Raising a lower bound for paired electrons, a few operators at a time: one C–H σ bond and one C≡N bond of protonated hydrogen cyanide with its C–H3 bond stretched to 1.90 Å

Protonated hydrogen cyanide (CH₂N⁺, SMILES C#[NH+]), with its C–H3 bond stretched from 1.07 to 1.90 Å. It lies along z. Bond lengths in Å: C–N 1.13. We keep 8 electrons in 8 localized RHF/cc-pVDZ orbitals, and freeze the other 6. Filled in the mean field: 1 = σ(C–N), 2 = σ(C–H3), 3 = πx(C–N), 4 = πy(C–N). Empty: 5 = σ*(C–H3), 6 = πx*(C–N), 7 = πy*(C–N), 8 = σ*(C–N).

We keep only the states in which every orbital is empty or holds a pair (seniority zero), so that each orbital is a pseudospin. Let b_p remove the pair from orbital p, and n_p = b_p†b_p. Operators on different orbitals commute, b_p b_p = 0 and b_p b_p† = 1 − n_p. Then H = Σ ε_p n_p + Σ_(p<q) [V_pq n_p n_q + K_pq (b_p†b_q + b_q†b_p)], where ε is the energy of a pair, V the repulsion of two pairs and K the exchange integral. It is defined by these rounded values, in millihartree, and any others are zero.
ε1 = −10036, ε2 = −6444, ε3 = −7841, ε4 = −7841, ε5 = −4518, ε6 = −7033, ε7 = −7033, ε8 = −6444
V12 = 1497, V13 = 2307, V14 = 2307, V15 = 1072, V16 = 2230, V17 = 2230, V18 = 2790, V23 = 1345, V24 = 1345, V25 = 1593, V26 = 1629, V27 = 1629, V28 = 1656, V34 = 2028, V35 = 990, V36 = 1809, V37 = 1923, V38 = 2301, V45 = 990, V46 = 1923, V47 = 1809, V48 = 2301, V56 = 1192, V57 = 1192, V58 = 1194, V67 = 1995, V68 = 2244, V78 = 2244
K12 = 9, K13 = 95, K14 = 95, K15 = 7, K16 = 30, K17 = 30, K18 = 147, K23 = 15, K24 = 15, K25 = 132, K26 = 49, K27 = 49, K28 = 29, K34 = 24, K35 = 5, K36 = 145, K37 = 14, K38 = 37, K45 = 5, K46 = 14, K47 = 145, K48 = 37, K56 = 16, K57 = 16, K58 = 9, K67 = 22, K68 = 49, K78 = 49

E₀ is the lowest energy of this H for 4 pairs. Leaving out states can only raise the energy, so a lower bound for this H is not one for the whole active space. ⟨H⟩ is linear in the moments, the expectation values of normal-ordered products. As H is real, we can take the state to be real, so that a product and its adjoint have the same moment. Minimizing ⟨H⟩ over all values of the moments that meet a chosen set of necessary conditions is a semidefinite program, and gives a lower bound (the moment or sum-of-squares hierarchy, or bootstrap).

The conditions that we impose are:
- Products of occupations have the moments of some probability distribution over determinants with 4 pairs. Any other moment has the box bounds ±0.5.
- The square O†O has ⟨O†O⟩ ≥ 0 for every real combination O of the operators in a chosen basis, so that their moment matrix ⟨A†B⟩ is positive semidefinite. The basis can hold products of b, b† and n on up to two orbitals. The matrix has a block for each change in the number of pairs: b (with nb), b† (with nb†), b†b (with 1, n and nn), bb and b†b†. A moment enters the program when it first appears in H or in a condition, so a larger basis can bring new unknowns. So we test a candidate on the known part of its matrix, leaving out the operators whose products with it are new moments.

This H is small enough to diagonalize, so we do that first. To make a trial state, we take the main kets of the exact lowest state, and optimize and round their amplitudes. This trial state, which we don't normalize, gives an upper bound. Its kets list the orbitals that hold a pair.
ψ = 500|1 2 3 4⟩ − 80|1 3 4 5⟩ − 77|1 2 4 6⟩ − 77|1 2 3 7⟩ − 19|2 3 4 8⟩ − 18|1 3 4 6⟩ − 18|1 3 4 7⟩ + 13|1 4 5 6⟩ + 13|1 3 5 7⟩ + 11|1 2 6 7⟩ − 5|1 2 3 8⟩ − 5|1 2 4 8⟩ − 4|1 3 4 8⟩ − 3|1 2 3 6⟩ − 3|2 3 4 6⟩ − 3|1 2 4 7⟩ − 3|2 3 4 7⟩ + 3|1 3 6 7⟩ + 3|1 4 6 7⟩ + 3|3 4 5 8⟩ + 3|2 4 6 8⟩ + 3|2 3 7 8⟩ − 2|1 5 6 7⟩ + |1 2 6 8⟩ + |1 4 6 8⟩ + |3 4 6 8⟩ + |1 2 7 8⟩ + |1 3 7 8⟩ + |3 4 7 8⟩
Its energy is U ≈ −21409.184, and its correlation energy, counted from its first ket, is 76. The orbitals hold 2.00, 1.94, 1.95, 1.95, 0.05, 0.05, 0.05 and 0.00 electrons, each rounded separately. By the gap we mean U minus the lower bound, and by a gain or loss a rise or fall of the lower bound. We also use E₀ to judge our progress and decide when to stop.

We start with these operators in the basis:
Block b: b1, b2, b3, b4, b5, b6, b7, b8
Block b†: b1†, b2†, b3†, b4†, b5†, b6†, b7†, b8†
The bound is then −21418.32.

At each step we look for single operators or small groups that would rule out the current minimizer, and shortlist them, mainly by cheap estimates that use ψ. We try each candidate by solving again, and keep the one that raises the bound most per operator. Those that we show or work through are picked afterwards: the winner, and a sample that favours large gains and violations. Choices are made before rounding, and ties or very near ties are broken arbitrarily. Gains, losses and computed bounds follow from the rounded gaps, so a very small gain or loss shows as zero. Moments, matrix entries, weights and other diagnostics are each rounded from unrounded values, so they can disagree in the last digits, or show as zero when small. Numbers are computed in floating point unless they are called proved. Proved bounds are rounded outwards, and the windows between them come from the printed numbers, as do percentages. By the minimizer we mean the optimal moments, taken near their analytic centre if they aren't unique.

The dual solution is a certificate: it writes ⟨H⟩ as the bound plus nonnegative terms, such as weighted squares. A term's slack is its value in ψ, so the slacks add up to the gap and show where the bound, or ψ, falls short. In a tight certificate, an operator's square can therefore have a large weight only if the operator nearly annihilates ψ. A certificate's split into squares isn't unique, so squares that we quote in different places can come from different splits. If a square averages to −v at the minimizer, forcing it up to zero should raise the bound by about kv²/2, where k is its stiffness. A new operator often gains more than that, since it allows other squares too. One extra solve gives the stiffness of every square: 1/k = gᵀ(∇²Φ)⁻¹g, where g is the gradient of that average with respect to the independent moments, and Φ = −μ Σ log det is the interior-point solver's barrier, summed over the blocks and scalar inequalities, at the central path's point with μ = gap/200.

Step 1. The gap is 9.14. We try 14 candidates, and show 7.
Terms with most slack, taking at most one from each block: 114⟨n1n2n3n7⟩ has 2.5; 114⟨n1n2n4n6⟩ has 2.5.
(a) The minimizer has ⟨n3n6⟩ = 0.030 (0.001 in ψ), ⟨n6⟩ = 0.031 and ⟨b3†b6⟩ = −0.169. For O = n6b3† + 0.2 b6†,
⟨O†O⟩ = [⟨n6⟩ − ⟨n3n6⟩] + 0.04[1 − ⟨n6⟩] + 0.4⟨b3†b6⟩ = 0.001 + 0.039 − 0.068 = −0.028, against 0.0021 in ψ.
Adding n6b3† would bring in 6 new moments, and give the enlarged matrix the lowest eigenvalue −0.043, whose eigenvector's square has stiffness 10000, which suggests a gain of 9.2, except that a gain can't exceed the gap. It gains 5.34.
(b) The minimizer has ⟨n4n7⟩ = 0.030 (0.001 in ψ), ⟨n7⟩ = 0.031 and ⟨b4†b7⟩ = −0.169. For O = n7b4† + 0.2 b7†,
⟨O†O⟩ = [⟨n7⟩ − ⟨n4n7⟩] + 0.04[1 − ⟨n7⟩] + 0.4⟨b4†b7⟩ = 0.001 + 0.039 − 0.068 = −0.028, against 0.0021 in ψ.
Adding n7b4† would bring in 6 new moments, and give eigenvalue −0.043 and stiffness 10000, so we expect 9.2, except that a gain can't exceed the gap. It gains 5.34.
(c) For O = b3†b6 + 0.2,
⟨O†O⟩ = [⟨n6⟩ − ⟨n3n6⟩] + 0.04 + 0.4⟨b3†b6⟩ = 0.001 + 0.040 − 0.068 = −0.027, against 0.0031 in ψ.
Adding the constant and b3†b6 would give eigenvalue −0.026 and stiffness 27000, so we expect 9.1. They gain 5.20.
Gains from other candidates: n3 and b3†b6 → 5.33; n4 and b4†b7 → 5.33; n3b6 → 5.33; n4b7 → 5.33.
We keep n6b3†. To see why n6b3† and b6† go together, note that n6b3†|1 2 4 6⟩ = b6†|1 2 3 4⟩. These kets have amplitudes −77 and 500 in ψ, so they cancel in n6b3† + 0.15 b6†. Its square averages to 0.00003 in ψ, against 0.023 for n6b3† alone. The new certificate has n6b3† in the square of n6b3† + 0.15 b6†, with weight 228, and its cross terms with n6b3† supply 70 of the coefficient 290 of ⟨b3†b6⟩ in ⟨H⟩.

Step 2. The gap is 3.80. We try 19 candidates, and show 12.
(a) The minimizer has ⟨n2n6⟩ = 0.006 (0.023 in ψ), ⟨n6b2†b3⟩ = 0.0076 (0.0053 in ψ; coefficient 0 in ⟨H⟩) and ⟨n3n6⟩ = 0.0024. For O = n6b3 − 0.8 n6b2,
⟨O†O⟩ = ⟨n3n6⟩ + 0.64⟨n2n6⟩ − 1.6⟨n6b2†b3⟩ = 0.0024 + 0.0038 − 0.0122 = −0.0060, against 0.0073 in ψ.
Adding n6b2 and n6b3 would bring in 5 new moments, and give eigenvalue −0.0035 and stiffness 8400, so we expect 0.05. They gain 0.40, and separately they gain 0.03 and 0.16.
(b) The minimizer has ⟨b5†b6⟩ = 0.0090 (0.005 in ψ; coefficient 32 in ⟨H⟩, counting every term with this moment), ⟨n5n6⟩ = 0.0151 (0.001 in ψ), ⟨n3⟩ = 0.977, ⟨n5⟩ = 0.0305, ⟨n6⟩ = 0.0255, ⟨b3†b5⟩ = −0.003, ⟨b3†b6⟩ = −0.1500 and ⟨n6b3†b5⟩ = −0.001. For O = b6 − 0.5 b5 + 0.4 n6b5 + 0.15 b3,
⟨O†O⟩ = ⟨n6⟩ + 0.25⟨n5⟩ + 0.16⟨n5n6⟩ + 0.0225⟨n3⟩ − ⟨b5†b6⟩ + 0.3⟨b3†b6⟩ − 0.4⟨n5n6⟩ − 0.15⟨b3†b5⟩ + 0.12⟨n6b3†b5⟩ = 0.0575 (diagonal) − 0.0597 (cross terms) = −0.0022, against 0.0020 in ψ.
Adding n6b5 would bring in 5 new moments, and give eigenvalue −0.0016 and stiffness 42000, so we expect 0.05. It gains 0.06.
(c) The minimizer has ⟨n4n7⟩ = 0.0044 (0.0013 in ψ), ⟨n7⟩ = 0.0250 and ⟨b4†b7⟩ = −0.150. For O = n7b4† + 0.15 b7†,
⟨O†O⟩ = [⟨n7⟩ − ⟨n4n7⟩] + 0.0225[1 − ⟨n7⟩] + 0.3⟨b4†b7⟩ = 0.0206 + 0.0219 − 0.0450 = −0.0025, against 0.00003 in ψ.
Adding n7b4† would bring in 7 new moments, and give eigenvalue −0.0038 and stiffness 50000, so we expect 0.36. It gains 0.25.
Gains from other candidates: b3†b2, b6†b3 and n6 → 0.06; b3†b2 and n3n6 → 0.08; n4 and b4†b7 → 0.25; n4b7 → 0.25; n6b3 → 0.16; n6b8 → 0.01; n3b1† → 0.03; n6b1† → 0.02; b2b6 and b3b6 → 0.08.
We keep n7b4†. Note that n7b4†|1 2 3 7⟩ = b7†|1 2 3 4⟩. These kets have amplitudes −77 and 500 in ψ, so they cancel in n7b4† + 0.15 b7†. Its square averages to 0.00003 in ψ, against 0.023 for n7b4† alone. The new certificate has n7b4† in the square of n7b4† + 0.15 b7†, with weight 114.

Step 3. The gap is 3.55. We try 23 candidates, and show 9.
Terms with most slack: 82⟨n1n3n4n5⟩ has 1.9.
(a) The minimizer has ⟨n2n6⟩ = 0.006 (0.023 in ψ), ⟨n3n6⟩ = 0.0019 and ⟨n6b2†b3⟩ = 0.0067. For O = n6b3 − 0.7 n6b2,
⟨O†O⟩ = ⟨n3n6⟩ + 0.49⟨n2n6⟩ − 1.4⟨n6b2†b3⟩ = 0.0019 + 0.0029 − 0.0094 = −0.0046, against 0.0050 in ψ.
Adding n6b2 and n6b3 would bring in 5 new moments, and give eigenvalue −0.0030 and stiffness 7400, so we expect 0.03. They gain 0.34, and separately they gain 0.02 and 0.14.
(b) The minimizer has ⟨n2n7⟩ = 0.006 (0.023 in ψ), ⟨n4n7⟩ = 0.0019 and ⟨n7b2†b4⟩ = 0.0067. For O = n7b4 − 0.7 n7b2,
⟨O†O⟩ = ⟨n4n7⟩ + 0.49⟨n2n7⟩ − 1.4⟨n7b2†b4⟩ = 0.0019 + 0.0029 − 0.0094 = −0.0046, against 0.0050 in ψ.
Adding n7b2 and n7b4 would bring in 5 new moments, and give eigenvalue −0.0030 and stiffness 7400, so we expect 0.03. They gain 0.34, and separately they gain 0.02 and 0.14.
Gains from other candidates: b3†b2 and n3n6 → 0.04; n6b2 → 0.02; n7b2 → 0.02; n7b4 → 0.14; n7b5 → 0.03; n7b1† → 0.01; b2b6 and b3b6 → 0.04.
We keep n6b2 and n6b3. The new certificate has n6b2 in the square of n6b3 − 0.3 n6b2, with weight 440.

Step 4. The gap is 3.21. We try 24 candidates, and show 10.
The off-diagonal moments that lower the minimizer's energy most, relative to ψ, are ⟨b2†b5⟩ = −0.164 (−0.156 in ψ; coefficient 264 in ⟨H⟩), ⟨b4†b7⟩ = −0.156 (−0.150 in ψ; coefficient 290 in ⟨H⟩) and ⟨b2†b7⟩ = −0.043 (−0.034 in ψ; coefficient 98 in ⟨H⟩).
The minimizer has ⟨n2n4⟩ = 0.969 (0.950 in ψ), ⟨n2⟩ = 0.969, ⟨n4n7⟩ = 0.002 and ⟨n7b2†b4⟩ = 0.0068. For O = b4†b2 − 0.9 n4n7,
⟨O†O⟩ = [⟨n2⟩ − ⟨n2n4⟩] + 0.81⟨n4n7⟩ − 1.8⟨n7b2†b4⟩ = 0.0000 + 0.0016 − 0.0122 = −0.0106, against 0.014 in ψ.
Adding b4†b2 and n4n7 would give eigenvalue −0.0059 and stiffness 19000, so we expect 0.33. They gain 0.48.
Other candidates:
add | lowest eigenvector of the enlarged matrix | eigenvalue −v | eigenvector's square in ψ | k | kv²/2 | gain
b2†b6, b4†b6 | 0.8 b4†b6 − 0.6 b2†b6 | −0.0042 | 0.00071 | 320 | <0.01 | 0.01
n7b2 | 0.7 n7b2 − 0.7 b7 − 0.1 b4 − 0.03 b2 | −0.0011 | 0.010 | 210000 | 0.13 | 0.19
n7b2, n7b4 | 0.8 n7b2 − 0.7 n7b4 − 0.07 b7 + … | −0.0061 | 0.0082 | 19000 | 0.35 | 1.27
n7b4 | 0.8 b7 − 0.4 b6 − 0.3 n7b4 − 0.3 b8 + … | −0.00026 | 0.000057 | 15000 | <0.01 | 0.14
n7b5 | 0.7 b7 − 0.5 b5 + 0.5 n7b5 + 0.1 b4 | −0.0033 | 0.0031 | 45000 | 0.25 | 0.36
n7b1† | 0.6 b1† − 0.6 n7b1† − 0.5 b4† − 0.08 b7† + … | −0.00022 | 0.00037 | 880000 | 0.02 | 0.02
n2b4† | n2b4† − 0.2 b2† + 0.04 b4† + … | −0.0018 | 0.023 | 34000 | 0.06 | 0.06
n6b2† | 0.6 b4† − 0.6 n6b2† + 0.4 b2† + 0.3 b1† + … | −0.0068 | 0.00036 | 610 | 0.01 | 0.26
b2b7, b4b7 | 0.8 b2b7 − 0.7 b4b7 | −0.0060 | 0.0081 | 19000 | 0.34 | 0.50
We keep n7b2 and n7b4. The new certificate has n7b2 in the square of n7b4 − 0.36 n7b2 + …, with weight 542.

Step 5. The gap is 1.944. We try 30 candidates, and show 9.
Terms with most slack: 240⟨n1n3n4n6⟩ has 0.29; 240⟨n1n3n4n7⟩ has 0.29; the square of n6b3 + n7b4 − 0.39 n6b2 − 0.39 n7b2 + … with weight 226 has 0.26.
(a) The minimizer has ⟨n2n6⟩ = 0.0117 (0.023 in ψ), ⟨n2⟩ = 0.9725, ⟨n5⟩ = 0.03, ⟨n6⟩ = 0.0260, ⟨b2†b5⟩ = −0.159 and ⟨n6b2†b5⟩ = −0.002. For O = b2† − 0.6 n6b2† + 0.2 b5†,
⟨O†O⟩ = [1 − ⟨n2⟩] + 0.36[⟨n6⟩ − ⟨n2n6⟩] + 0.04[1 − ⟨n5⟩] − 1.2[⟨n6⟩ − ⟨n2n6⟩] + 0.4⟨b2†b5⟩ − 0.24⟨n6b2†b5⟩ = 0.0275 + 0.0051 + 0.0388 − 0.0172 − 0.0636 + 0.0005 = −0.0089, against 0.0035 in ψ.
Adding n6b2† would give eigenvalue −0.011 and stiffness 3900, so we expect 0.24. It gains 0.446.
(b) The minimizer has ⟨n5n6⟩ = 0.013 (0.001 in ψ) and ⟨n5n7⟩ = 0.013 (0.001 in ψ). For A = n5b2†, B = n6b2†, C = n7b2† and D = b5†,
⟨A†A⟩ = ⟨n5⟩ − ⟨n2n5⟩ = 0.026
⟨A†B⟩ = ⟨n5n6⟩ − ⟨n2n5n6⟩ = 0.013, ⟨B†B⟩ = ⟨n6⟩ − ⟨n2n6⟩ = 0.014
⟨A†C⟩ = ⟨n5n7⟩ − ⟨n2n5n7⟩ = 0.013, ⟨B†C⟩ = ⟨n6n7⟩ − ⟨n2n6n7⟩ = 0.001, ⟨C†C⟩ = ⟨n7⟩ − ⟨n2n7⟩ = 0.014
⟨A†D⟩ = ⟨b2†b5⟩ = −0.159, ⟨B†D⟩ = ⟨n6b2†b5⟩ = −0.002, ⟨C†D⟩ = ⟨n7b2†b5⟩ = −0.002, ⟨D†D⟩ = 1 − ⟨n5⟩ = 0.97
So O = A − 0.5B − 0.5C + 0.2D has ⟨O†O⟩ = −0.017, against 0.0029 in ψ.
Adding n5b2†, n6b2† and n7b2† would bring in 8 new moments, and give eigenvalue −0.019 and stiffness 20000, so we expect 3.6, except that a gain can't exceed the gap. They gain 1.240, and separately they gain 0.000, 0.446 and 0.446.
Gains from other candidates: b6†b2 and b6†b5 → 0.423; b7†b2 and b7†b5 → 0.423; n6b5 → 0.424; n7b5 → 0.424; n7b2† → 0.446; n7b3† → 0.035; b2†b6† and b5†b6† → 0.423.
We keep n6b2†. The new certificate has n6b2† in the square of b2† + 0.16 b5† − 0.16 n6b2† + 0.07 n6b3† + …, with weight 272.

Step 6. The gap is 1.498. We try 31 candidates, and show 6.
add | eigenvector | −v | in ψ | k | kv²/2 | gain
b7†b2, b7†b5 | b7†b5 + 0.2 b7†b2 | −0.018 | <0.0001 | 4000 | 0.65 | 0.537
n2b3, n3b2, n7b3 | 0.5 b2 − 0.5 n3b2 − 0.5 n6b2 − 0.4 n7b3 + … | −0.0025 | 0.0057 | 3700 | 0.012 | 0.151
n7b5 | 0.8 b5 − 0.5 n7b5 + 0.1 b2 − 0.03 n7b2 + … | −0.011 | 0.0001 | 10000 | 0.61 | 0.539
n7b2† | 0.7 b2† − 0.5 n7b2† + 0.4 b3† + 0.1 b5† + … | −0.014 | 0.0003 | 6600 | 0.65 | 0.794
n7b3† | 0.9 n7b3† − 0.3 b2† + 0.08 n6b2† + 0.04 b4† + … | −0.0033 | 0.0039 | 2500 | 0.014 | 0.037
b2†b7†, b5†b7† | b2†b7† + 0.2 b5†b7† | −0.018 | 0.0013 | 4000 | 0.65 | 0.537
We keep n7b2†.

Step 7. The gap is 0.704. We try 47 candidates, and show 4.
Slack in each block or other part of the certificate, leaving out any that rounds to zero: determinants 0.37, b 0.09, b† 0.24.
Gains from some candidates: n6b5 → 0.000; n7b5 → 0.000; n2b1† → 0.008; n7b1† → 0.000.
A larger group can help where its members can't. So when progress is slow, we may also add many of a block's operators at once, and repeatedly drop those that the certificate needs least. Of the groups along the way that are small enough for one step (never over 14) and keep over 15% of the gain that the pruning starts with, we take the one that gains most per operator. Blocks that lack fewer than four operators are left out. A dash means that the operators added gain too little to be worth pruning, or that pruning left no such group. In blocks b†b, b and b† the pruning starts from only 40 of the missing operators.
block | missing operators | gain from all | group left by pruning | its gain | per operator
b†b | 93 | 0.627 | b2†b8, b3†b2, b3†b8, b4†b2, b4†b8, n3n6, n3n8, n4n7, n4n8, n6n7 | 0.125 | 0.013
b | 52 | 0.620 | n1b8, n2b3, n2b4, n2b6, n3b6, n6b8, n7b3, n7b6, n7b8 | 0.193 | 0.021
b† | 52 | 0.612 | n2b1†, n5b1†, n5b2†, n7b3†, n7b5† | 0.097 | 0.019
bb | 28 | 0.060 | b2b6, b2b7, b5b6, b5b7 | 0.060 | 0.015
b†b† | 28 | 0.001 | – | – | –
We keep n1b8, n2b3, n2b4, n2b6, n3b6, n6b8, n7b3, n7b6 and n7b8.

With 17 operators added, the bound is −21409.695 and the gap is 0.511. We stop here to keep the program small.

Gains from completing one block: b†b → 0.434; b → 0.427; b† → 0.428; bb → 0.148; b†b† → 0.006.
Putting every allowed operator into the basis would leave a gap of 0.077.

To see which of the first 6 choices still matter, we take each out of the final basis in turn:
operators | gain when added | loss if removed now
n6b3† | 5.34 | 0.023
n7b4† | 0.25 | 0.183
n6b2, n6b3 | 0.34 | 0.148
n7b2, n7b4 | 1.27 | 2.304
n6b2† | 0.446 | 0.023
n7b2† | 0.794 | 0.783

The sum-of-squares certificate for the conditions that we chose, rounded to rational numbers and verified in exact arithmetic, proves E₀ ≥ −21409.696. These are some of its main squares:
weight | operator | slack
2377 | b8 + 0.04 b1 − 0.04 n7b8 − 0.04 n6b8 + … | 0.03
1573 | n2b6 − 0.5 b6 + 0.16 n2b3 + 0.1 n7b6 + … | 0.04
811 | b7 + 0.21 n7b8 + 0.15 b4 − 0.15 n7b4 + … | 0.02
508 | b6 + 0.23 n6b8 − 0.2 n7b6 − 0.2 n3b6 + … | 0.02
487 | b2† + 0.16 b5† − 0.09 n7b2† − 0.09 n6b2† + … | 0.12
327 | b5 + 0.16 b2 + … | 0.02
Note that b8|2 3 4 8⟩ = b1|1 2 3 4⟩. These kets have amplitudes −19 and 500 in ψ, so they cancel in b8 + 0.038 b1. Its square averages to 0.00026 in ψ, against 0.0017 for b8 alone.
Note that n2b6|1 2 4 6⟩ = n2b3|1 2 3 4⟩. These kets have amplitudes −77 and 500 in ψ, so they cancel in n2b6 + 0.15 n2b3. Its square averages to 0.00009 in ψ, against 0.023 for n2b6 alone.
Note that b7|1 2 3 7⟩ = b4|1 2 3 4⟩. These kets have amplitudes −77 and 500 in ψ, so they cancel in b7 + 0.15 b4. Its square averages to 0.0014 in ψ, against 0.024 for b7 alone.

With the trial state, we have proved −21409.696 ≤ E₀ ≤ −21409.184, a window of 0.512, or 0.67% of ψ's correlation energy. Our earlier diagonalization gave E₀ ≈ −21409.261, so the lower bound is off by 0.435 and the upper by 0.077.